Which solvable potential comes closest to a three-quarter-power potential for charmonium?

In the continuum in three dimensions, H = −0.625∇² + V(r), in GeV and GeV⁻¹, for two quarks of mass 1.6, with V(r) = −0.6/r^(3/4) + 0.3r^(3/4). With n radial nodes, bound the levels (n = 0, ℓ = 0), (n = 0, ℓ = 1), (n = 0, ℓ = 2) and (n = 2, ℓ = 0) by pointwise comparison with solvable potentials. Errors, in brackets, are relative to the kinetic energy.

Bounds are rounded outwards (lower ones down, upper ones up). Errors and the gap come from the printed numbers.

Let U be V plus the centrifugal term. If U − W ≥ c everywhere, min–max puts each level above c plus W's level, and U − W ≤ c puts it below. Each c is proved in interval arithmetic, for rounded parameters. Only some of the forms tried are listed. On each side the last is the best, leaving aside any that barely improves on a simpler one. Errors are measured from the middle of the node count's interval.

For n = 0, ℓ = 0, U = −0.6/r^(3/4) + 0.3r^(3/4), and a validated node count gives 0.3595 < E < 0.3596, with a kinetic energy near 0.347.
- The Coulomb form, W = 0.625[s(s − 1)/r² − b/r], has the level 0.625[−b²/(2n + 2s)²]. With s = 1 and b = 1.44: W = −0.9/r and U − W ≥ 0.5627, tightest at r ≈ 1.4. Adding 0.625[−(1.44/2)²] ≈ −0.3240 gives E ≥ 0.238 (35%).
- The Pöschl–Teller form, W = 0.625[α²s(s − 1)/sinh²(αr) − α²b(b + 1) sech²(αr)], has the level 0.625[−α²(b − s − 2n)²] if b > s + 2n. With α = 0.55, s = 0.81 and b = 1.94: W = −0.02909671875/sinh²(0.55r) − 1.078336875 sech²(0.55r) and U − W ≥ 0.5447, tightest at r ≈ 0.52 and 2.3. Adding 0.625[−(0.55·1.13)²] ≈ −0.2414 gives E ≥ 0.303 (16%).
- From below, the search found no gain from moving s away from 1 in the Coulomb form.
- The oscillator form, W = 0.625[s(s − 1)/r² + b²r²], has the level 0.625[b(4n + 2s + 1)]. With s = 1 and b = 0.345: W = 0.074390625r² and U − W ≤ −0.1486, tightest at r ≈ 2.1. Adding 0.625[0.345·3] ≈ 0.6469 gives E ≤ 0.499 (40%).
- The trigonometric Rosen–Morse form, W = 0.625[s(s − 1)α²/sin²(αr) − bα cot(αr)], has the level 0.625[−b²/(2n + 2s)² + α²(n + s)²] inside a wall at π/α. With α = 0.55, s = 1.18 and b = 1.4: W = 0.040156875/sin²(0.55r) − 0.48125 cot(0.55r) and U − W ≤ 0.3489, tightest at r ≈ 0.66 and 2.6. Adding 0.625[0.649² − (1.4/2.36)²] ≈ 0.0433 gives E ≤ 0.393 (9.6%).
- From above, the search found no gain from moving s away from 1 in the oscillator form.
The gap is 26%. This is how far the two best curves lie from U:
r | 0.43 | 0.94 | 1.7 | 2.8 | 4.1
probability inside r | 2% | 15% | 48% | 85% | 98%
Pöschl–Teller, below | 0.016 | 0.047 | 0.023 | 0.015 | 0.159
trigonometric Rosen–Morse, above | 0.054 | 0.009 | 0.012 | 0.002 | 0.152

For n = 0, ℓ = 1, U = −0.6/r^(3/4) + 0.3r^(3/4) + 1.25/r², and a validated node count gives 0.7763 < E < 0.7764, with a kinetic energy near 0.366.
- Coulomb, with s = 2 and b = 2.96: W = 1.25/r² − 1.85/r and U − W ≥ 1.0322, tightest at r ≈ 2.7. Adding 0.625[−(2.96/4)²] ≈ −0.3423 gives E ≥ 0.689 (24%).
- Pöschl–Teller, with α = 0.24, s = 1.72 and b = 5.12: W = 0.0445824/sinh²(0.24r) − 1.1280384 sech²(0.24r) and U − W ≥ 1.1815, tightest at r ≈ 1.7 and 3.9. Adding 0.625[−(0.24·3.4)²] ≈ −0.4162 gives E ≥ 0.765 (3.1%).
- Oscillator, with s = 2 and b = 0.233: W = 1.25/r² + 0.033930625r² and U − W ≤ 0.12, tightest at r ≈ 3.3. Adding 0.625[0.233·5] ≈ 0.7281 gives E ≤ 0.849 (20%).
- Trigonometric Rosen–Morse, with α = 0.31, s = 2.42 and b = 3.09: W = 0.206398775/sin²(0.31r) − 0.5986875 cot(0.31r) and U − W ≤ 0.6895, tightest at r ≈ 1.7 and 4.1. Adding 0.625[0.7502² − (3.09/4.84)²] ≈ 0.0970 gives E ≤ 0.787 (2.9%).

For n = 0, ℓ = 2, U = −0.6/r^(3/4) + 0.3r^(3/4) + 3.75/r², and a validated node count gives 1.05735 < E < 1.05736, with a kinetic energy near 0.408.
- Coulomb, with s = 3 and b = 4.76: W = 3.75/r² − 2.975/r and U − W ≥ 1.3789, tightest at r ≈ 3.8. Adding 0.625[−(4.76/6)²] ≈ −0.3934 gives E ≥ 0.985 (18%).
- Pöschl–Teller, with α = 0.16, s = 2.65 and b = 8.75: W = 0.06996/sinh²(0.16r) − 1.365 sech²(0.16r) and U − W ≥ 1.64775, tightest at r ≈ 2.6 and 5.3. Adding 0.625[−(0.16·6.1)²] ≈ −0.59536 gives E ≥ 1.0523 (1.2%).
- Oscillator, with s = 3 and b = 0.189: W = 3.75/r² + 0.022325625r² and U − W ≤ 0.2821, tightest at r ≈ 4.3. Adding 0.625[0.189·7] ≈ 0.8269 gives E ≤ 1.109 (13%).
- Trigonometric Rosen–Morse, with α = 0.23, s = 3.64 and b = 4.9: W = 0.3177174/sin²(0.23r) − 0.704375 cot(0.23r) and U − W ≤ 0.90771, tightest at r ≈ 2.6 and 5.2. Adding 0.625[0.8372² − (4.9/7.28)²] ≈ 0.15492 gives E ≤ 1.0627 (1.3%).

For n = 2, ℓ = 0, U = −0.6/r^(3/4) + 0.3r^(3/4), and a validated node count gives 1.3348 < E < 1.3349, with a kinetic energy near 0.487.
- Pöschl–Teller, with α = 0.21, s = 0.73 and b = 7.76: W = −0.00543256875/sinh²(0.21r) − 1.8736326 sech²(0.21r) and U − W ≥ 1.5062, tightest at r ≈ 0.56 and 6.5. Adding 0.625[−(0.21·3.03)²] ≈ −0.2530 gives E ≥ 1.253 (17%).
- Oscillator, with s = 1 and b = 0.145: W = 0.013140625r² and U − W ≤ 0.521, tightest at r ≈ 6.1. Adding 0.625[0.145·11] ≈ 0.9969 gives E ≤ 1.518 (38%).
- Trigonometric Rosen–Morse, with α = 0.26, s = 1.64 and b = 3.18: W = 0.0443456/sin²(0.26r) − 0.51675 cot(0.26r) and U − W ≤ 0.9732, tightest at r ≈ 0.95 and 7.1. Adding 0.625[0.9464² − (3.18/7.28)²] ≈ 0.4405 gives E ≤ 1.414 (16%).

By these comparisons, the step from (n = 0, ℓ = 2) up to (n = 2, ℓ = 0) is between 0.19 and 0.37, which proves their order.